10 particles with the Riesz repulsion 1/r⁹ in a periodic 3D cell

10 identical classical particles lie in a periodic cell of volume 10, which is a 2 : 2 : 1 box. They and their images interact by v(r) = 1/r⁹. Enclose e₀, the least value of the energy per particle e.

Bounds, including those on the frustration, are rounded outwards (lower ones down, upper ones up). Gaps come from the printed bounds.

The edges are 2.714, 2.714, 1.357, and the wave exp(2πik·x) with indices (n₁ n₂ n₃) has k² = q/7.368, where q = n₁² + n₂² + 4n₃². Take Ewald's split v = s + w with s = ∫ exp(−τr²) τ^(7/2) dτ/Γ(9/2) over τ > π, and let a hat denote the Fourier transform. Then e = b + ½ Σ s(r) + ½ Σ m ŵ(k). The first sum is over a particle's partners and images, averaged over particles, and the second over k ≠ 0, with m = |Σ exp(2πik·x)|²/100. The constant is b = [ŵ(0) − w(0)]/2 = 0.82462723. Both sums are nonnegative, and a particle's own images give 0.0153, so e₀ ≥ 0.83.

A Bravais lattice fits if its reciprocal basis has integer indices with determinant ±10. The best found are:
basis | q | first three r (partners) | ½ Σ s | ½ Σ m ŵ | e, at most
(1 2 1) (2 −1 1) (2 −1 −1) | 9, 9, 9 | 1.094 (8), 1.214 (4), 1.357 (2) | 1.19730536 | 0.22863748 | 2.2505701
(0 2 1) (2 2 0) (1 −2 1) | 8, 8, 9 | 0.94 (2), 1.119 (4), 1.152 (2) | 1.974 | 0.270 | 3.069
(1 −1 −1) (2 2 0) (2 −1 1) | 6, 8, 9 | 0.94 (2), 0.988 (2), 1.119 (2) | 2.49 | 0.33 | 3.65
(1 1 1) (2 0 −1) (1 −3 0) | 6, 8, 10 | 0.9 (2), 1.016 (2), 1.183 (2) | 2.93 | 0.33 | 4.09
None of 304 numerical descents beats the first.

Following Delsarte and Yudin, move a function g(x) = Σ g_k cos(2πk·x)/10 from the first sum to the second. Both stay nonnegative if g lies below s summed over images and g_k ≥ −ŵ(k), and the bound rises by [g₀ − g(0)]/2. Linear programs find g, and Taylor bounds on boxes prove the inequality. Gaps are relative to the 1.43 between b and the upper bound. Unused waves have g_k = 0, so their ½ Σ m ŵ is dropped, which is listed for the best trial on the same scale. The relaxed (dual) optimum can give an unused wave an impossible m ≤ −0.002, and the first with k² < 5.5 is named.
q up to | waves | lower bound | gap | dropped | violated | seconds
2 | 8 | 1.252 | 70% | 16% | m(0 0 1) = −0.80 | 0.1
5 | 30 | 2.011 | 17% | 16% | m(1 1 1) = −0.057 | 0.2
9 | 70 | 2.1948 | 3.9% | 3.9% | – | 0.2
18 | 168 | 2.249993 | 0.040% | under 0.1% | – | 0.3 (second of two passes)
26 | 300 | 2.2505344 | 0.0025% | under 0.1% | – | 0.2
36 | 454 | 2.2505661 | 0.00028% | under 0.1% | – | 0.2
So 2.2505661 ≤ e₀ ≤ 2.2505701. The smallest gaps also reflect the solver's tolerance, which tightens from row to row.

Some waves of the best certificate, with m averaged over those related by symmetry (uncertified; 0 means zero within the solvers' tolerance):
indices | number | q | k | ŵ | ŵ + g_k | m, relaxed | m, trial
(1 0 0) | 4 | 1 | 0.368 | 2.71 | 8.45 | 0 | 0
(1 1 0) | 4 | 2 | 0.521 | 1.54 | 5.12 | 0 | 0
(0 0 1) | 2 | 4 | 0.737 | 0.531 | 1.22 | 0 | 0
(2 0 0) | 4 | 4 | 0.737 | 0.531 | 1.51 | 0 | 0
(1 0 1) | 8 | 5 | 0.824 | 0.317 | 0.443 | 0 | 0
(2 1 0) | 8 | 5 | 0.824 | 0.317 | 0.801 | 0 | 0
(1 1 1) | 8 | 6 | 0.902 | 0.191 | 0.097 | 0 | 0
(2 0 1) | 8 | 8 | 1.042 | 0.0707 | 9.8×10⁻⁵ | 0 | 0
(2 2 0) | 4 | 8 | 1.042 | 0.0707 | 0.00036 | 0 | 0
(2 1 1) | 16 | 9 | 1.105 | 0.0433 | 0 | 0.50 | 0.50
(3 0 0) | 4 | 9 | 1.105 | 0.0433 | 0.00066 | 0 | 0
(3 1 0) | 8 | 10 | 1.165 | 0.0267 | 0 | 0.50 | 0.50
(2 2 1) | 8 | 12 | 1.276 | 0.0102 | 0.0043 | 0 | 0

The infinite fcc crystal has e = 2.2083911. This cell provably frustrates it, by between 0.0421 and 0.0422 per particle.